Closed-form bounds for a C₂₄H₁₆ hydrocarbon with five hexagons in the Hubbard model

The molecule is C₂₄H₁₆, with the SMILES C=Cc1ccc2ccc3cccc4c(-c5ccccc5)cc1c2c34. Its 24 carbons, numbered in that order, have one π orbital each, and the 28 bonds are 1–2–…–20, 21–22–23–24, 3–22, 6–23, 9–24, 13–24, 14–21 and 15–20. The Hamiltonian is H = −t Σ hᵢⱼ + U Σ nᵢ↑nᵢ↓, where hᵢⱼ = Σσ (c†ᵢσ cⱼσ + h.c.) hops along a bond. Here t = 1 and U = 12, so energies are in units of t.

We bracket E₀, the lowest energy of this finite lattice model with 24 π electrons, from the bond graph and its spectrum. Working figures are rounded, while bounds come from interval arithmetic.

Bounds are rounded outwards (lower ones down, upper ones up), and working figures to the nearest. Gaps and percentages come from the printed bounds, and a percentage after “at least” is rounded down.

The graph is bipartite, with the 12 atoms 1, 3, 5, 7, 9, 11, 13, 15, 17, 19, 21 and 23 on one sublattice and 12 on the other, so by Lieb's theorem the ground state has spin 0. Its adjacency matrix A has no zero eigenvalues, and the eigenvalues are ±x, where y = x² solves y¹² − 28y¹¹ + 337y¹⁰ − … + 144 = 0. So x = 2.58510, 2.18309, 2.06937, 1.79914, 1.55391, 1.29855, 1.22761, 1 (twice), 0.84870, 0.75882 and 0.35800. Dropping the repulsion gives E₀ ≥ −2Σx ≥ −33.365.

At half filling the repulsion equals 6Σ(nᵢ − 1)². Give each atom all of its repulsion and half of each hop. Its d neighbours act as one orbital with hopping √d/2, so that star's lowest energy is 3 − √(9 + d). With one of degree 1, 14 of degree 2 and nine of degree 3, E₀ ≥ −0.1623 − 14×0.3167 − 9×0.4642 = −8.7739.

Langer and Mattis's bound splits H − 72 by spin, into two copies of Tσ + 3Σsᵢ(nᵢσ − ½), where Tσ is one spin's hopping and sᵢ = 2nᵢ,−σ − 1 = ±1 is conserved. With s the diagonal matrix of those signs, each is at least −½tr√(A² + 9 − 3(As + sA)). Changing sign on one sublattice reverses only the last term, so by concavity it can be dropped:
E₀ ≥ 72 − tr√(A² + 9) ≈ 72 − 2(3.9601 + 3.7102 + 3.6445 + 3.4981 + 3.3786 + 3.2690 + 3.2415 + 2×3.1623 + 3.1177 + 3.0945 + 3.0213) = −8.5202, and the certified bound is E₀ ≥ −8.521.

Counting closed walks avoids the eigenvalues. From tr A² = 56, Jensen's inequality gives E₀ ≥ 72 − 24√(7/3 + 9) ≥ −8.797. The graph has 28 bonds, 41 two-bond paths, 62 three-bond paths, nine three-armed stars and five 6-cycles, so tr A⁴ = 2×28 + 4×41 = 220 and tr A⁶ = 2×28 + 12×41 + 6×62 + 12×9 + 12×5 = 1088. The Gauss rule with these moments of y = x² has nodes at the roots of 134y² − 862y + 783, 1.0946 and 5.3382, with weights 16.9943 and 7.0057. It can only overestimate √(y + 9), whose fourth derivative is negative, so E₀ ≥ −8.522, which recovers 99.6% of the 0.276 that Jensen lost.

For upper bounds, let the two spins fill the negative levels of −A with opposite staggered potentials ±Δ. At Δ = 5.8, with ω = √(x² + Δ²), each eigenvalue ±x contributes −x²/ω to the hopping energy and Δ/ω to the total staggered moment.

x | eigenvalues | ω | x²/ω | Δ/ω
2.58510 | 2 | 6.35002 | 1.05240 | 0.91338
2.18309 | 2 | 6.19725 | 0.76903 | 0.93590
2.06937 | 2 | 6.15811 | 0.69539 | 0.94185
1.79914 | 2 | 6.07264 | 0.53303 | 0.95510
1.55391 | 2 | 6.00455 | 0.40213 | 0.96593
1.29855 | 2 | 5.94359 | 0.28371 | 0.97584
1.22761 | 2 | 5.92849 | 0.25420 | 0.97833
1.00000 | 4 | 5.88558 | 0.16991 | 0.98546
0.84870 | 2 | 5.86177 | 0.12288 | 0.98946
0.75882 | 2 | 5.84943 | 0.09844 | 0.99155
0.35800 | 2 | 5.81104 | 0.02206 | 0.99810

The hopping energy is −9.14618, and the moment per atom is m = 0.968030. Each atom's double occupancy is (1 − mᵢ²)/4, and uneven moments only lower the total, so this spin-density wave's repulsion is at most 72(1 − m²) ≈ 4.53009, and E₀ ≤ −4.616. A self-consistent unrestricted determinant reaches −4.620, with |n↑ − n↓| = 0.99 (1), 0.97 (2, 4, 5, 7, 8, 10, 11, 12, 16, 17, 18, 19, 20, 21) and 0.96 (3, 6, 9, 13, 14, 15, 22, 23, 24) on the atoms in brackets.

A product of singlets puts the six-electron ground state on the hexagons {3, 4, 5, 6, 22, 23}, {9, 10, 11, 12, 13, 24} and {15, 16, 17, 18, 19, 20} (at most −1.3998 each) and the two-electron one on 1–2, 7–8 and 14–21 (6 − √40 = −0.3246 each). The other seven bonds average to zero, so E₀ ≤ −5.173.

With the product of singlets, −8.521 ≤ E₀ ≤ −5.173, a gap of 65% of that state's binding energy from separate atoms. A matrix-product state of bond dimension 200 reaches −6.045, so at least 26% of that gap is on the upper side. Redoing the closed-form constructions at other U, with Δ retuned (to 0, the free determinant, for U ≤ 2), gives:

U | E₀ ≥ | ≤ spin-density wave | ≤ product of singlets | gap to the best of these
0.5 | −30.542 | −30.364 | −27.122 | 0.59%
1 | −28.053 | −27.364 | −24.487 | 2.5%
2 | −23.927 | −21.364 | −19.936 | 12%
4 | −18.115 | −12.841 | −13.491 | 34%
8 | −11.754 | −6.834 | −7.560 | 55%
16 | −6.626 | −3.478 | −3.919 | 69%